Weighted cluster bounds for the Hubbard model with exchange on a chain with triangles, pentagons and five sites per cell at n = 1/2

Spin-½ electrons move on an infinite one-dimensional lattice with sites A, B, C, D and E in each cell. Each cell's bonds, with the far end's cell offset in brackets, are of four types:
  α: A–C, A–D, B–C, B–D
  β: C–D
  γ: D–E, C–E(1)
  δ: D–C(1)
Coordination numbers are 2 for A, B and E, and 5 for C and D.

  H = Σ_bonds [−t T_ij + J S_i·S_j] + Σ_sites U d_i,

with T_ij = Σ_σ (c†_iσ c_jσ + h.c.), n_i = n_i↑ + n_i↓, d_i = n_i↑ n_i↓ and S_i the spin at i. Here t = 1, J = 0.5 and U = 4. There are n = 1/2 electrons per site, or 5/2 per cell, and e is the ground-state energy per site. How well do clusters of 2 to 8 sites bound e from below?

Bounds are rounded outwards (lower ones down, upper ones up), and levels are rounded down unless marked “about”. Unless stated otherwise, gaps and percentages come from the printed numbers.

Single bonds. Sharing each site's terms equally among its bonds writes H − μ Σ n_i, with μ = −3, as a sum of two-site operators h.
  α, 4 per cell (1 = A, 2 = C): h = −T_12 + 0.5 S_1·S_2 + 2 d_1 + 0.8 d_2 + 1.5 n_1 + 0.6 n_2. With N = 0 to 4 electrons the lowest levels are 0, 1.05 − 0.05√481 ≥ −0.0466, 0.1983, 3.1 and 7.
  β, 1 per cell (1 = C, 2 = D): h = −T_12 + 0.5 S_1·S_2 + 0.8(d_1 + d_2) + 0.6(n_1 + n_2). The levels are 0, −0.4, −0.6721, 1.6 and 4.
  γ, 2 per cell (1 = D, 2 = E): h = −T_12 + 0.5 S_1·S_2 + 0.8 d_1 + 2 d_2 + 0.6 n_1 + 1.5 n_2. The levels are 0, 1.05 − 0.05√481 ≥ −0.0466, 0.1983, 3.1 and 7.
  δ, 1 per cell (1 = D, 2 = C): the same h as β.
A cell has ⟨Σ n_i⟩ = 2.5, so e ≥ [4 × (−0.0466) − 0.6721 + 2 × (−0.0466) − 0.6721 − 3 × 2.5]/5 ≥ −1.8248.

Upper bounds come from trial states. Uncorrelated sites, filled at random so as to minimize just the on-site terms, have energy 0. A Hartree–Fock state (local spins up to 0.20, a net spin of 0.05 per site) gives e ≤ −1.0497. Matrix-product states of bond dimension 16, 40 and 100 give e ≤ −1.1171, −1.1306 and −1.1342. A gap is the distance from a lower bound to −1.1342, relative to the energy 1.1342 gained over the uncorrelated sites.

Anderson's clusters. Averaging a ground state over the lattice's symmetries keeps its energy and gives equivalent terms equal means. The equivalent sites are A ~ B and C ~ D. So if a cluster operator h has the same total coefficient, for each type of term, as one cell of H − μ Σ n_i, then 5e − 2.5μ = ⟨h⟩, which is at least the lowest level λ of h over all sectors of particle number and Sᶻ. Each bound has its own best μ, and a cluster's means refer to a mixture of the lowest states of h with the right density. Several clusters (I, II, …) may share h, and then their λ add. In equal sharing, each of them counts once for every symmetric copy that it has per cell. The table gives the lower bound on e when each total is shared equally, and when the shares are optimized. Sites are named by position, so B1 is site B of cell 1.
row | sites | shape | bonds | largest sector | equal weights | optimized | gap | seconds
(a) | A0 C0 D0; D0 E0 C1 | triangle; path | 2α 1β; 1γ 1δ | 9 | −1.7462 | −1.6914 | 49% | <0.1
(b) | A0 C0 D0 E0; A0 C0 D0 C1 | triangle, one dangling site; triangle, one dangling site | 2α 1β 1γ; 2α 1β 1δ | 36 | −1.6339 | −1.5493 | 37% | 0.2
(c) | A0 C0 D0 C1 E1 | triangle, two dangling sites | 2α 1β 1γ 1δ | 100 | −1.5214 | −1.4597 | 29% | 0.1
(d) | A0 C0 D0 E0 C1 | triangle, two dangling sites | 2α 1β 1γ 1δ | 100 | −1.5033 | −1.4242 | 26% | 0.2
(e) | A0 B0 C0 D0 C1 E1 | two triangles, two dangling sites | 4α 1β 1γ 1δ | 400 | −1.3686 | −1.3338 | 18% | 0.3
(f) | A0 B0 C0 D0 E0 C1 | two triangles, two dangling sites | 4α 1β 1γ 1δ | 400 | −1.3428 | −1.2515 | 10% | 0.4
(g) | A0 B0 C0 D0 C1 D1 E1 | two triangles, 5-ring | 4α 2β 2γ 1δ | 1225 | −1.2516 | −1.2147 | 7.1% | 1
(h) | C0 A1 B1 C1 D1 E1 C2 | two triangles, three dangling sites | 4α 1β 2γ 1δ | 1225 | −1.3510 | −1.2337 | 8.8% | 1
(i) | A0 B0 C0 D0 A1 C1 D1 E1 | three triangles, 5-ring | 6α 2β 2γ 1δ | 4900 | −1.2463 | −1.2063 | 6.4% | 9
(j) | D0 A1 B1 C1 D1 E1 C2 E2 | two triangles, four dangling sites | 4α 1β 2γ 2δ | 4900 | −1.2947 | −1.2281 | 8.3% | 5
With equal weights (h) and (j) each lose to some smaller cluster. Optimized, (g) with 7 sites beats every equal-weight row.

Number the sites as listed, from 1. Row (a) has bonds α 12 13, β 23 in I and γ 12, δ 13 in II. Its optimized weights, at μ = −3.09, round to
  h on I = −4(T_12 + T_13)/2 − T_23 + 2(S_1·S_2 + S_1·S_3)/2 + 0.5 S_2·S_3 + 8 d_1 + 4.65(d_2 + d_3)/2 + 6.18 n_1 + 3.6(n_2 + n_3)/2.
  h on II = −2 T_12 − T_13 + S_1·S_2 + 0.5 S_1·S_3 + 2.55 d_1 + 0.8 d_3 + 4 d_2 + 1.66 n_1 + 0.92 n_3 + 3.09 n_2.
With 0, 1, 2, … electrons the lowest levels are about 0.00, −0.413, −0.411, 3.57, 8.50, 17.35, 32.21 on I; 0.00, −0.320, −0.320, 1.58, 3.81, 10.54, 18.69 on II. The proved minima give e ≥ [−0.4134 − 0.3205 − 3.09 × 2.5]/5 ≥ −1.6918. A separate certificate, not shown, has less rounded coefficients, and its own minima over all particle numbers give −1.6914.

Row (e) has bonds α 13 14 23 24, β 34, γ 36, δ 45. Its optimized weights, at μ = −0.75, round to
  h = −2.06(T_13 + T_23)/2 − 1.94(T_14 + T_24)/2 − T_34 − 2 T_36 − T_45 + 1.08(S_1·S_3 + S_2·S_3)/2 + 0.92(S_1·S_4 + S_2·S_4)/2 + 0.5 S_3·S_4 + S_3·S_6 + 0.5 S_4·S_5 + 8(d_1 + d_2)/2 + 4.43 d_3 + 3.22 d_4 + 0.35 d_5 + 4 d_6 + 1.5(n_1 + n_2)/2 + 0.85 n_3 + 0.27 n_4 + 0.38 n_5 + 0.75 n_6.
The levels are about 0.00, −2.48, −4.61, −4.793, −4.795, −3.78, −2.69, −0.96, 2.83, 7.90, 13.28, 19.98, 27.50. The proved minimum gives e ≥ [−4.7955 − 0.75 × 2.5]/5 = −1.3341. A separate certificate with less rounded coefficients gives −1.3338.

Row (f) has bonds α 13 14 23 24, β 34, γ 45, δ 46. Its optimized weights, at μ = −0.23, round to
  h = −0.71(T_13 + T_23)/2 − 3.29(T_14 + T_24)/2 − T_34 − 2 T_45 − T_46 + 1.39(S_1·S_3 + S_2·S_3)/2 + 0.61(S_1·S_4 + S_2·S_4)/2 + 0.5 S_3·S_4 + S_4·S_5 + 0.5 S_4·S_6 + 8(d_1 + d_2)/2 + 0.43 d_3 + 7.44 d_4 + 0.13 d_6 + 4 d_5 + 0.46(n_1 + n_2)/2 + 0.01 n_3 + 0.35 n_4 + 0.1 n_6 + 0.23 n_5.
The levels are about 0.00, −3.23, −5.642, −5.683, −5.679, −5.34, −5.07, −3.88, −2.46, 1.41, 5.39, 12.61, 22.30. The proved minimum gives e ≥ [−5.6828 − 0.23 × 2.5]/5 ≥ −1.2516. A separate certificate with less rounded coefficients gives −1.2515.

Row (g) has bonds α 13 14 23 24, β 34 56, γ 37 67, δ 45. In its certificate, at μ = −0.91, h is the sum over rows of the coefficient times the average of the operators.
operators | equal share | mean at equal shares (uncertified) | optimized coefficient, rounded
T_ij on α bonds, total −4:
  T_13, T_23 | 1/2 | 0.89 | −1.96
  T_14, T_24 | 1/2 | 0.84 | −2.04
T_ij on β bonds, total −1:
  T_34 | 1/2 | 0.95 | −0.5
  T_56 | 1/2 | 0.65 | −0.5
T_ij on γ bonds, total −2:
  T_37 | 1/2 | 0.46 | −1.32
  T_67 | 1/2 | 0.97 | −0.68
d_i on C and D, total 8:
  d_3 | 1/4 | 0.07 | 3.42
  d_4 | 1/4 | 0.07 | 3.07
  d_5 | 1/4 | 0.02 | 0.63
  d_6 | 1/4 | 0.04 | 0.88
S_i·S_j on α bonds, total 2:
  S_1·S_3, S_2·S_3 | 1/2 | −0.10 | 1.01
  S_1·S_4, S_2·S_4 | 1/2 | −0.08 | 0.99
S_i·S_j on β bonds, total 0.5:
  S_3·S_4 | 1/2 | −0.13 | 0.32
  S_5·S_6 | 1/2 | −0.26 | 0.18
S_i·S_j on γ bonds, total 1:
  S_3·S_7 | 1/2 | −0.08 | 0.52
  S_6·S_7 | 1/2 | −0.04 | 0.48
n_i on C and D, total 1.82:
  n_3 | 1/4 | 0.68 | 0.45
  n_4 | 1/4 | 0.66 | 0.44
  n_5 | 1/4 | 0.70 | 0.48
  n_6 | 1/4 | 0.64 | 0.45
The terms that leave no choice add −T_45 + 8(d_1 + d_2)/2 + 4 d_7 + 0.5 S_4·S_5 + 1.82(n_1 + n_2)/2 + 0.91 n_7.
The levels are about 0.00, −2.00, −3.72, −3.801, −3.798, −3.61, −3.17, −1.81, 0.34, 2.54, 6.54, 11.12, 16.30, 22.56, 29.10. The proved minimum gives e ≥ [−3.8013 − 0.91 × 2.5]/5 ≥ −1.2153. A separate certificate with less rounded coefficients gives −1.2147. Equal weights let ⟨T_67⟩ exceed ⟨T_37⟩ by 0.51, and the optimum brings both to about 0.73.

Reweighting (g) gains 0.0369, or 31% of its gap at equal weights. By the unrounded bounds of separate runs, reweighting only T_ij gives 52% of that gain, only d_i gives 24%, only S_i·S_j gives 8% and only n_i gives 1%. Reweighting all but T_ij gives 37%, all but d_i gives 65%, all but S_i·S_j gives 98% and all but n_i gives over 99%.

The gap 0.0805 of (g) splits among the terms of H by the difference of their uncertified means:
term | coefficient per site | mean in the bound | in the best trial state | part of the gap
T_ij on α bonds | −0.8 | 0.81707 | 0.85687 | −0.032
T_ij on β bonds | −0.2 | 0.81113 | 0.86739 | −0.011
T_ij on γ bonds | −0.4 | 0.72773 | 0.62461 | 0.041
T_ij on δ bonds | −0.2 | 0.75670 | 0.41883 | 0.068
d_i on A and B | 1.6 | 0.01081 | 0.01234 | 0.002
d_i on C and D | 1.6 | 0.05654 | 0.05687 | 0.001
d_i on E | 0.8 | 0.01210 | 0.01024 | −0.001
S_i·S_j on α bonds | 0.4 | −0.08278 | −0.09234 | −0.004
S_i·S_j on β bonds | 0.1 | −0.11056 | −0.10538 | 0.001
S_i·S_j on γ bonds | 0.2 | −0.08954 | −0.05224 | 0.007
S_i·S_j on δ bonds | 0.1 | −0.11762 | −0.02717 | 0.009

Result: −1.2063 ≤ e ≤ −1.1342, a gap of 6.4%. The lower bound comes from row (i), by a separate certificate that is not shown. The best mean-field energy found, −1.0497, is too high by 0.0845 to 0.1566.